Ground-state bootstrap of a Kerr oscillator with three-photon driving

A bosonic mode a has, with no cut-off on the number of quanta,
  H = a†²a² − 4a†a − (a†³ + a³) + 0.1(a†³a + a†a³).
Bound its lowest eigenvalue E₀ on both sides.

Bounds, including derived ones, are rounded outwards (lower ones down, upper ones up). Widths and growth factors come from the printed numbers, and keep two significant digits.

Means are taken in a ground state, averaged over complex conjugation, so they are real. The equation of motion is
  [a, H] = 0.3a†²a + 2a†a² + 0.1a³ − 3a†² − 4a
For y(m, n) = ⟨a†ᵐaⁿ⟩, stationarity is the recursion
  0.1(m − 3n) y(m + 2, n) + 2(m − n) y(m + 1, n + 1) + 0.1(3m − n) y(m, n + 2) + 3n y(m + 2, n − 1) − 3m y(m − 1, n + 2) − 0.3n(n − 1) y(m + 1, n − 1) + (m − n)(m + n − 5) y(m, n) + 0.3m(m − 1) y(m − 1, n + 1) + 3n(n − 1) y(m + 1, n − 2) − 3m(m − 1) y(m − 2, n + 1) − 0.1n(n − 2)(n − 1) y(m, n − 2) + 0.1m(m − 2)(m − 1) y(m − 2, n) + n(n − 2)(n − 1) y(m, n − 3) − m(m − 2)(m − 1) y(m − 3, n) = 0
Some of its first cases, as ⟨[O, H]⟩ = 0, are
  O = a: 0.1⟨a³⟩ + 2.3⟨a†a²⟩ − 3⟨a²⟩ − 4⟨a⟩ = 0
  O = a²: 0.2⟨a⁴⟩ + 4⟨a†a³⟩ + 0.6⟨a†²a²⟩ − 6⟨a†a²⟩ − 6⟨a²⟩ + 0.6⟨a†a⟩ − 6⟨a⟩ = 0
  O = a†a²: −0.1⟨a†a⁴⟩ + 2.5⟨a†²a³⟩ + 3⟨a⁴⟩ − 6⟨a†a³⟩ − 1.4⟨a†a²⟩ − 6⟨a²⟩ = 0
  O = a³: 0.3⟨a⁵⟩ + 6⟨a†a⁴⟩ + 0.9⟨a†²a³⟩ − 9⟨a†²a²⟩ − 6⟨a³⟩ + 1.8⟨a†a²⟩ − 18⟨a†a⟩ + 0.6⟨a⟩ − 6 = 0
No operator lowers the ground energy, so ⟨O†[H, O]⟩ ≥ 0:
  O = a: −0.4⟨a†a³⟩ − 2⟨a†²a²⟩ + 3⟨a³⟩ + 4⟨a†a⟩ ≥ 0
  O = a†: 0.4⟨a†a³⟩ + 2⟨a†²a²⟩ − 3⟨a³⟩ + 0.6⟨a²⟩ − 4 ≥ 0
  O = a†a: −0.4⟨a†a³⟩ + 9⟨a³⟩ ≥ 0
  O = a²: −0.8⟨a†²a⁴⟩ − 4⟨a†³a³⟩ + 6⟨a†a⁴⟩ − 0.6⟨a†a³⟩ + 6⟨a†²a²⟩ + 6⟨a³⟩ ≥ 0
  O = a†²: 0.8⟨a†²a⁴⟩ + 4⟨a†³a³⟩ − 6⟨a†a⁴⟩ + 4.6⟨a†a³⟩ + 18⟨a†²a²⟩ − 18⟨a³⟩ + 4.8⟨a²⟩ − 12 ≥ 0

For a short certificate, H equals −27.6 + v†Gv, where the positive pivots of G's Gaussian elimination show that it is a sum of squares:
  v = (a², a†a, a, a†, 1), G = [0.546, 0.1, 0.231, −1, 0.4; 0.1, 0.454, −0.026, −0.205, −3.22; 0.231, −0.026, 0.126, −0.4, 0.736; −1, −0.205, −0.4, 1.86, −0.531; 0.4, −3.22, 0.736, −0.531, 25.74], pivots ≈ 0.55, 0.44, 0.018, 0.0054, 0.33
So E₀ ≥ −27.6.

By themselves, squares O†O with O above degree 2 add nothing, since their leading terms can't cancel. They count in the rows that impose both ⟨O†O⟩ ≥ 0 and ⟨O†[H, O]⟩ ≥ 0. The table has the least and greatest ⟨H⟩ that the constraints allow, for all O up to a degree, from exactly checked semidefinite duals. The width between them is relative to 0.313, the best upper bound's gain over the best coherent state, whose energy is about −21.461.

constraints | free moments | lower | upper | width | seconds
squares only | 8 | −25.245 | none | — | 0.01
both, degree 2 | 9 | −25.245 | −3.863 | 68 | 0.02
both, degree 3 | 12 | −22.337 | −7.303 | 48 | 0.05
both, degree 4 | 15 | −21.7837 | −12.847 | 29 | 0.07
both, degree 5 | 18 | −21.7742586 | −18.719 | 9.8 | 0.1
both, degree 6 | 21 | −21.774251183 | −21.710 | 0.21 | 0.4
both, degree 7 | 24 | −21.774251180 | −21.774173 | 2.5×10⁻⁴ | 0.6
both, degree 8 | 27 | −21.774251180 | −21.774251178 | 6.4×10⁻⁹ | 3

A trial state with 70 oscillator states gives E₀ ≤ −21.774251179. With constraints left out at degree 7, and a looser tolerance that alone can cost up to 4×10⁻⁹, each bound's distance from the opposite end of the best interval, [−21.774251180, −21.774251179], grows by the factor in brackets:

restriction | lower | upper
O above degree 2 only annihilates | −23.917 (×2.1×10⁹) | −5.927 (×2.0×10⁵)
O above degree 2 has at most one creation operator | −21.792 (×1.8×10⁷) | −13.099 (×1.1×10⁵)
⟨O†[H, O]⟩ ≥ 0 only to degree 6, stationarity kept | −21.774251181 (×2.0) | −21.77390 (×4.5)
⟨O†O⟩ only to degree 6 | −21.774251180 (×1.0) | −21.755 (×250)

With ⟨H⟩ at most the trial state's energy, the constraints bound other means, beside uncertified values.

mean of | certified at degree 7 | an optimum with squares only
a†a | [6.49524, 6.49525] | 6.90
a†²a² | [43.56577, 43.56578] | 43.40
a† + a | [−2.36400, −2.36399] | −1.90
a†² + a² | [−7.53698, −7.53697] | −6.09

The best coherent state, rounded to a = −1.2 + 2.3i, gives E₀ ≤ −21.441. The ratio ⟨a†²a²⟩/⟨a†a⟩² is in [1.0326, 1.0327], so the quanta are bunched. The variance of a + a† is in [0.8650, 0.8651], below the vacuum's 1.